The first electron miniband of a nonpolar ZnO/MgZnO superlattice with five layers in 6.7 nm

At zero in-plane momentum, an electron's envelope u(z) has H = −(d/dz) p (d/dz) + V, with p = (38.1/m) meV nm² for a relative mass m. These model layers repeat without end:

layer | material | d (nm) | V (meV) | m
1 | Mg0.3Zn0.7O | 1.2 | 420 | 0.3
2 | ZnO | 2 | 0 | 0.24
3 | Mg0.1Zn0.9O | 1 | 140 | 0.26
4 | Mg0.3Zn0.7O | 0.5 | 420 | 0.3
5 | ZnO | 2 | 0 | 0.24

Enclose miniband 1 for all Bloch vectors, in meV.

All bounds are rounded outwards (lower ones down, upper ones up). Widths, gaps and percentages come from the printed bounds.

A free (Neumann) cut lets u jump, so it can only lower the levels. A hard (Dirichlet) one forces u = 0, and can only raise them. Neither leaves any dependence on the Bloch vector. Cutting all five interfaces leaves boxes with levels V + p(jπ/d)², from j = 0 if free and j = 1 if hard. Here p ≈ 127, 159, 146.5, 127, 159 and pπ²/d² ≈ 870, 392, 1446, 5014, 392. Rounded outwards, the free levels start 0, 0 and the hard ones 392, 392.

Cutting through the middles of layers 1 and 4 leaves two wells.

between layers | lowest free levels ≥ | lowest hard levels ≤
1 and 4 | 90.5 | 126.8, 478.1
4 and 1 | 88.8, 404.5 | 194.8

Sorted, these put miniband 1 in [88.8, 126.8] and miniband 2 above 90.5, which doesn't separate them.

Each level is certified by a count. A layer's solution with end values u and w gives ⟨H − E⟩ = a(u² + w²) − 2buw, where q = √(|E − V|/p), a = pq cot qd and b = pq/sin qd (hyperbolic if E < V). Adding these forms gives an exact Schur complement, a cyclic matrix in which neighbouring interfaces couple by −b (the last by +b if u is antiperiodic). So the levels below E number Σ ⌊qd/π⌋, over layers with E > V, plus that matrix's negative pivots (Wittrick–Williams).

By Floquet theory the bottom of miniband 1 is the first periodic level. At E = 90.7, with p and q unrounded in the later columns:

layer | E − V | q | qd | a | b
1 | −329.3 | 1.6103 | 1.932 | 213.26 | 60.50
2 | 90.7 | 0.7559 | 1.512 | 7.09 | 120.20
3 | −49.3 | 0.5800 | 0.580 | 162.61 | 138.63
4 | −329.3 | 1.6103 | 0.805 | 306.65 | 228.50
5 | 90.7 | 0.7559 | 1.512 | 7.09 | 120.20

From the interface before layer 1, the diagonal is 220.35, 220.35, 169.70, 469.26, 313.74 and the corner entry −120.20. These rounded entries have pivots 220, 204, 98.8, 275, 0.76, of the same signs as the exact ones, so the count is 0 + 0 = 0 and the bottom is above 90.7.

The top of miniband 1 is the first antiperiodic level. At E = 104.3:

layer | E − V | q | qd | a | b
1 | −315.7 | 1.5767 | 1.892 | 209.550 | 61.784
2 | 104.3 | 0.8106 | 1.621 | −6.481 | 128.840
3 | −35.7 | 0.4936 | 0.494 | 158.250 | 140.753
4 | −315.7 | 1.5767 | 0.788 | 304.558 | 229.482
5 | 104.3 | 0.8106 | 1.621 | −6.481 | 128.840

From the interface before layer 1, the diagonal is 203.069, 203.069, 151.769, 462.808, 298.077 and the corner entry 128.840. These rounded entries have pivots 203, 184, 61.7, 142, −0.95, of the same signs as the exact ones, so the count is 0 + 1 = 1 and the top is below 104.3.

Bisecting on the same count gives the levels for each choice of cut:

cut at | bottom ≥ | top ≤ | excess over the last row's width | time
every interface | 0 | 392 | 2808% | –
every barrier | 88.8 | 126.8 | 182% | 0.2 s
middle of layer 1 only | 90.1 | 106.2 | 19% | 72 ms on average
middle of layer 2 only | 80.4 | 125.5 | 235% | –
middle of layer 3 only | 73.4 | 128.8 | 311% | –
middle of layer 4 only | 89.7 | 113.3 | 75% | –
middle of layer 5 only | 89.5 | 106.5 | 26% | –
no cut | 90.77 | 104.25 | – | 62 ms

The free cut in layer 4 loses about 1.1 at the bottom. Adding γu² just after it and subtracting γu² just before it changes nothing in the uncut crystal, but makes the bound 90.52 at γ = 9.3, 90.77 at γ = 19 and 89.96 at γ = 37 meV nm. These γ are chosen from the uncut crystal's edge state, as about half, once and twice its p(du/dz)/u ≈ 18.5 there.

With no cut, the bottom is also at most 90.78 and the top at least 104.24, so the width lies in [13.46, 13.48]. Miniband 2 starts in [129.39, 129.40], so the gap above lies in [25.14, 25.16].